Sum-rule bounds on the π polarizability of 1,2,4-oxadiazole

1,2,4-Oxadiazole, C₂H₂N₂O, is the planar ring O–N–CH–N–CH, numbered 1 to 5 in that order. The ring atoms lie on a circle in the yz plane, with z pointing from its centre to O1 and numbers increasing from +z towards +y, and outside bonds are radial. It has O1–N2 = 1.37, N2–C3 = 1.31, C3–N4 = 1.37, N4–C5 = 1.29, C5–O1 = 1.34 and C–H = 1.09 Å. Ĥ is the Coulomb Hamiltonian of 6 π electrons (30 more are frozen) in 5 orbitals: π₁² π₂² π₃² of Hartree–Fock (RHF) in cc-pVDZ, and the 2 virtual π combinations closest to the STO-3G space. Its rounded integrals define a finite-basis problem, not the continuum one. Energies are in Eh, with totals counted from E(RHF) = −260.609 Eh. The Fock levels are π₁ −0.689 (51% on O1), π₂ −0.472 (39% on N4), π₃ −0.408 (44% on N2), π₄ 0.193 (35% on C5) and π₅ 0.303. Percentages are uncertified weights of orbitals on atoms and, below, of vectors in excitations i → a of the RHF determinant (only the largest are listed).

ψ is the lowest of 50 ¹A′ states (in Cs). An excited state n, at ω above it, has strength s = |⟨n|Z|ψ⟩|², where Z sums the electrons' coordinates. Bound α_zz = 2Σs/ω, and likewise α_yy, in atomic units, from the sums m_k = Σsωᵏ, which are expectation values in ψ, and a sharp floor under ω. Bounds are rounded outwards. Widths are taken from the printed bounds; other table entries, intermediate steps and diagnostics use unrounded values.

Z takes ψ into 49 excited ¹A′ states, as 52% π₂ → π₄ and 39% π₃ → π₅. The lowest (44% π₂ → π₄) has ω ≥ Δ = 0.330. Both ψ and Δ come from an untimed diagonalization, and are then verified. The sums are m₀ = 3.17165, m₁ = 1.58973, m₂ = 0.818643 and m₃ = 0.437847. Putting every ω at Δ gives Unsöld's α_zz ≤ 2m₀/Δ = 6.3433/0.330 ≈ 19.3. The mean is a₁ = m₁/m₀ = 0.50123, so by convexity α_zz ≥ 6.3433/0.50123 ≈ 12.65. With the variance b₁² = m₂/m₀ − a₁² ≈ 0.00688, the worst case is a 2×2 matrix with elements a₁, b₁ and a* that has one level at Δ. That needs a* = 0.330 + 0.00688/(0.50123 − 0.330) ≈ 0.3702, so α_zz ≤ 6.3433/(0.50123 − 0.00688/0.3702) ≈ 13.15. From m₃ the true element is a₂ ≈ 0.7600, and 6.3433/(0.50123 − 0.00688/0.7600) ≈ 12.888 is a lower bound again. In general the sums through m_2k fix k Lanczos steps, and α_zz = 2m₀/(a₁ − b₁²/(a₂ − b₂²/…)). As the derivatives of 1/ω alternate in sign, this is too low when cut off after a_k (Gauss), and too high when closed by the a* that puts a pole at Δ (Radau):
k | a_k | b_k | a* | α_zz ≥ | ≤ | width/middle
1 | 0.5012 | 0.08294 | 0.3702 | 12.65 | 13.15 | 3.9%
2 | 0.7600 | 0.2852 | 0.5386 | 12.888 | 12.948 | 0.46%
3 | 0.8771 | 0.3969 | 0.7954 | 12.921 | 12.933 | 0.093%
4 | 1.297 | 0.5121 | 0.8527 | 12.9273 | 12.9298 | 0.019%

The 4 steps take 0.7 ms. At k = 2, Gauss puts the rounded strengths 2.921 at 0.477 and 0.251 at 0.784, and Radau 0.240 at 0.330, 2.863 at 0.504 and 0.069 at 0.965. The uncertified spectrum's main lines are 1.77 at 0.470 (33% π₂ → π₄), 0.251 at 0.520 (76% π₂ → π₅) and 0.814 at 0.552 (42% π₁ → π₄). Radau's pole at Δ gives 11% of its bound, and the real level 4.2% of α_zz. The upper side has 31% of the unrounded slack. The oscillator strengths sum to 2m₁ = 3.18, against 6 active electrons.

Y takes ψ into 49 excited ¹A′ states, as 62% π₃ → π₄ and 26% π₂ → π₅. The lowest (44% π₂ → π₄) has ω ≥ Δ = 0.330. Here m₀ = 2.079, so α_yy ≤ 4.157/0.330 ≈ 12.6, and then:
k | a_k | b_k | a* | α_yy ≥ | ≤ | width/middle
1 | 0.4733 | 0.09322 | 0.3906 | 8.78 | 9.22 | 4.9%
2 | 0.7737 | 0.3832 | 0.7134 | 8.996 | 9.076 | 0.89%
3 | 1.113 | 0.4007 | 0.7319 | 9.041 | 9.056 | 0.17%

By each table's last row, the difference α_zz − α_yy lies in [3.8713, 3.8888], and its sign is settled at k = 1. At a frequency ν < 0.330, 2/ω becomes 1/(ω − ν) + 1/(ω + ν). At k = 4, the ν² coefficient of α_zz lies in [56.68, 56.97], and α_zz(ν) in:
ν | k = 1 | k = 2 | k = 4
0.099 | [13.16, 13.84] | [13.450, 13.548] | [13.5097, 13.5160]
0.2 | [15.0, 16.8] | [15.54, 15.92] | [15.727, 15.778]
0.3 | [19.7, 34.8] | [21.0, 26.1] | [22.0, 23.9]